The bottom of a frustrated band on an infinite decorated chain of four sites per cell

The operator cᵢ† puts a particle on site i. H is the sum of h over all shifts of the site numbers by multiples of 4. Enclose the lowest one-particle energy E₀ for
  (a) h = (c₁†c₂ − c₁†c₆ + c₂†c₃ + c₂†c₄ − c₃†c₆ − c₄†c₅ + h.c.) − c₁†c₁ + c₄†c₄
  (b) h = (c₁†c₂ + c₁†c₆ + c₂†c₃ − 2c₂†c₄ + c₃†c₆ − 2c₄†c₅ + h.c.) + c₁†c₁ + c₃†c₃
  (c) h = (−c₁†c₂ + 2c₁†c₆ − c₂†c₃ + 2c₂†c₄ − c₃†c₆ + 2c₄†c₅ + h.c.) − c₁†c₁ + c₃†c₃ + c₄†c₄
  (d) h = (c₁†c₂ + c₁†c₆ + c₂†c₃ + c₂†c₄ + c₃†c₆ + c₄†c₅ + h.c.)

Bounds, including intermediate ones, are rounded outwards (lower ones down, upper ones up). Percentages come from the rounded numbers as printed.

(a) For amplitudes that gain a phase z = exp(ik) per cell, H becomes
  [−1, 1 − z, 0, −z⁻¹]
  [1 − z⁻¹, 0, 1 − z⁻¹, 1]
  [0, 1 − z, 0, 0]
  [−z, 1, 0, 1]
Making every hopping negative can only lower E₀, as replacing ψ by |ψ| shows. The least ratio Hψ/ψ of any positive ψ is then a lower bound (Barta). With all hoppings negative and z = 1, (9, 9, 5, 4) goes to (−31, −32, −18, −14), so E₀ ≥ −18/5 = −3.6.

With the true signs, and x = cos k in [−1, 1], the leading minors of H + 3.2 are
  2.2
  2x + 5.04 ≥ 3.04, least at x = −1
  10.8x + 11.728 ≥ 0.928, least at x = −1
  12.8x² + 36.96x + 27.5776 ≥ 3.4176, least at x = −1
The last is never negative and the others are positive, so by Sylvester's criterion E₀ ≥ −3.2. But det(H + 3.1) = 12.4x² + 34.44x + 19.7821 is −2.2579 at x = −1, so a level lies below −3.1.

Hence −3.2 ≤ E₀ ≤ −3.1, a gap of 3.2% of the upper bound's depth below the spectrum's mean (at 0). Numerically (uncertified) E₀ ≈ −3.1419, so the lower bound has 58% of the slack.

(b) Now H(z) is
  [1, 1 + z, 0, −2z⁻¹]
  [1 + z⁻¹, 0, 1 + z⁻¹, −2]
  [0, 1 + z, 1, 0]
  [−2z, −2, 0, 0]
With all hoppings negative and z = 1, (5, 7, 3, 6) goes to (−21, −28, −11, −24), so E₀ ≥ −21/5 = −4.2.

With the true signs, the leading minors of H + 3.5 are
  4.5
  −2x + 13.75 ≥ 11.75, least at x = 1
  −18x + 52.875 ≥ 34.875, least at x = 1
  72x² − 19x + 13.0625 ≥ 11.8090, least at x ≈ 0.132
So E₀ ≥ −3.5. But det(H + 3.4) = 70.4x² − 16.64x − 0.5184 is −1.4784 at x = 0.1, so a level lies below −3.4.

Hence −3.5 ≤ E₀ ≤ −3.4, a gap of 2.6% of the upper bound's depth below the spectrum's mean (at 1/2). Numerically E₀ ≈ −3.4119, so the lower bound has 88% of the slack.

(c) Now H(z) is
  [−1, −1 + 2z, 0, 2z⁻¹]
  [−1 + 2z⁻¹, 0, −1 − z⁻¹, 2]
  [0, −1 − z, 1, 0]
  [2z, 2, 0, 1]
With all hoppings negative and z = 1, (3, 3, 1, 2) goes to (−16, −15, −5, −10), so E₀ ≥ −16/3 ≥ −5.34.

With the true signs, the leading minors of H + 4.4 are
  3.4
  4x + 9.96 ≥ 5.96, least at x = −1
  14.8x + 46.984 ≥ 32.184, least at x = −1
  172.8x² + 44.72x + 6.8336 ≥ 3.9402, least at x ≈ −0.129
So E₀ ≥ −4.4. But det(H + 4.3) = 169.6x² + 42.98x − 14.7529 is −17.3549 at x = −0.1, so a level lies below −4.3.

Hence −4.4 ≤ E₀ ≤ −4.3, a gap of 2.2% of the upper bound's depth below the spectrum's mean (at 1/4). Numerically E₀ ≈ −4.3824, so the upper bound has 82% of the slack.

(d) Now H(z) is
  [0, 1 + z, 0, z⁻¹]
  [1 + z⁻¹, 0, 1 + z⁻¹, 1]
  [0, 1 + z, 0, 0]
  [z, 1, 0, 0]
With all hoppings negative and z = 1, (4, 5, 3, 3) goes to (−13, −17, −10, −9), so E₀ ≥ −17/5 = −3.4.

With the true signs, the leading minors of H + 2.9 are
  2.9
  −2x + 6.41 ≥ 4.41, least at x = 1
  −11.6x + 12.789 ≥ 1.189, least at x = 1
  11.6x² − 25.84x + 16.4681 ≥ 2.2281, least at x = 1
So E₀ ≥ −2.9. But det(H + 2.8) = 11.2x² − 23.76x + 10.8256 is −1.7344 at x = 1, so a level lies below −2.8.

Hence −2.9 ≤ E₀ ≤ −2.8, a gap of 3.6% of the upper bound's depth below the spectrum's mean (at 0). Numerically E₀ ≈ −2.8462, so the lower bound has 54% of the slack.